A moment hierarchy for spins 1/2 on a polyhedron of 10 triangles and 10 quadrilaterals

All 17 sites have spin s = 1/2. H = Σ J Sᵢ·Sⱼ over 35 bonds:
J = 1 on the path 1–2–…–17, 1–4, 1–5, 1–10, 2–4, 2–9, 3–6, 3–8, 4–6, 5–11, 7–11, 7–13, 8–14, 9–15, 10–16, 12–16, 12–17, 13–17, 14–17, 15–17
It has 131,072 states and 20 site symmetries. Enclose its ground-state energy E₀.

Bounds are rounded outwards (lower ones down, upper ones up). Gaps and percentages come from the printed bounds.

Luttinger–Tisza. As a matrix, J + diag(μ) ⪰ 0 for μ = 2.65 on {1,2,3,5,6,12…16}, 1.17 on {4,17} and 3.57 on {7…11}. Then H + ½Σ μSᵢ² is a sum of squares, and E₀ ≥ −½Σ μ s(s+1) = −½(10×2.65×0.75 + 2×1.17×0.75 + 5×3.57×0.75) ≥ −17.5088. With s² instead, unentangled states have ⟨H⟩ ≥ −5.8363.

Or split H into solvable pieces and their symmetry images, and add up the minima. S(A) sums the spins on the sites A:
  0.5 S₇·S(6,8,11,13) ≥ −0.5×(1/2)×(2 + 1) = −0.75 [5 images]
  0.25 S₁·S(2,5,10) ≥ −0.25×(1/2)×(3/2 + 1) = −0.3125 [10 images]
  0.25 S(1,2,4)² ≥ 0.25×(1/2)×(3/2) = 0.1875 [10 images]
  0.25 S₇·S(6,13) ≥ −0.25×(1/2)×(1 + 1) = −0.25; likewise S₈·S(3,14), S₉·S(2,15), S₁₀·S(1,16) and S₁₁·S(5,12)
Pairs in several pieces get their full J: 0.5 + 2×0.25 = 1 on 1–2, 1–10; 2×0.5 = 1 on 1–4, 7–8 (and pairs equivalent by symmetry). Subtract the squares' s(s+1) terms, 7.5×0.75 = 5.625. So E₀ ≥ −5×0.75 − 10×0.3125 + 10×0.1875 − 5×0.25 − 5.625 = −11.875. Luttinger–Tisza's optimum would make 0.5 S₇·S(6,8,11,13) ≈ −1.34, below its minimum.

Singlets on 1–4, 3–6, 5–11, 7–13, 8–14, 9–15, 10–16, 12–17 give E₀ ≤ −8×0.75 = −6.

Matrix-product states of spin 1/2 keeping 10, 30, 100 and 126 multiplets (4 s) certify E₀ ≤ −9.1926, −9.2963, −9.3064 and −9.3064. From below, minimize ⟨H⟩ over moments that obey ⟨O†O⟩ ≥ 0 for O in a growing span of operators, and two commutator conditions that any ground state meets. Quadratics are Sᵢ·Sⱼ, Sᵢ×Sⱼ and the symmetric traceless tensors SᵢᵃSⱼᵇ. Gaps are relative to the best trial energy, −9.3064:
  the identity and the 17 spins, which is Luttinger–Tisza with the best μ (14 moments, <0.1 s): E₀ ≥ −17.4791, gap 88%
  + quadratics on the 35 bonds (109 moments, 0.2 s): E₀ ≥ −10.2186, gap 9.8%
  + quadratics on 85 pairs within distance 2 (360 moments, 0.6 s): E₀ ≥ −10.0538, gap 8.0%
  + quadratics on all 136 pairs (428 moments, 1 s): E₀ ≥ −9.8707, gap 6.1%
  + ⟨[H, Sᵢ·Sⱼ×Sₖ]⟩ = 0 (428 moments, 1 s): E₀ ≥ −9.8570, gap 5.9%
  + ⟨[O†, [H, O]]⟩ ≥ 0 (428 moments, 4 s): E₀ ≥ −9.8017, gap 5.3%
  + Sᵢ(Sⱼ·Sₖ) and Sᵢ·Sⱼ×Sₖ on connected sites (2146 moments, 16 s): E₀ ≥ −9.5265, gap 2.4%
So −0.56039 ≤ E₀/17 ≤ −0.54743. Entanglement gains at least −5.8363 + 9.3064 = 3.4701, and the enclosure's width, 0.2201, is 6.3% of that.

The quadratics gain 7.6084 in reaching −9.8707. That bound falls to −10.0883 (3% of the gain lost) without Sᵢ·Sⱼ, falls to −9.9895 (2% of the gain lost) without Sᵢ×Sⱼ and falls to −9.8916 (under 1% of the gain lost) without the tensors.

Uncertified mean ⟨Sᵢ·Sⱼ⟩ in the last relaxation (trial state in brackets), for 100 of the 136 pairs:
  distance 1: −0.291 (−0.306) on 10 pairs like 1–2, −0.145 (−0.117) on 10 pairs like 1–4, −0.378 (−0.375) on 10 pairs like 1–10, −0.278 (−0.266) on 5 pairs like 7–8
  distance 2: 0.078 (0.071) on 10 pairs like 1–3, 0.156 (0.158) on 20 pairs like 1–9, 0.170 (0.169) on 5 pairs like 1–16
  distance 3: −0.062 (−0.059) on 20 pairs like 1–7
  distance 4: 0.052 (0.040) on 10 pairs like 1–13
The pieces' gap of 28% arises as the trial state's unrounded correlations give 0.5 S₇·S(6,8,11,13) ≈ −0.64 against −0.75, 0.25 S₁·S(2,5,10) ≈ −0.25 against −0.3125, 0.25 S(1,2,4)² ≈ 0.29 against 0.1875 and 0.25 S₇·S(6,13) ≈ −0.19 against −0.25.

With ⟨H⟩ at most the trial energy, quadratics and commutators certify that in any ground state ⟨Sᵢ·Sⱼ⟩, averaged over the 10 pairs like 1–4, is in [−0.221, −0.054], out of [−0.75, 0.25]. Likewise S(S+1) ≤ 2.7, so the total spin is 1/2.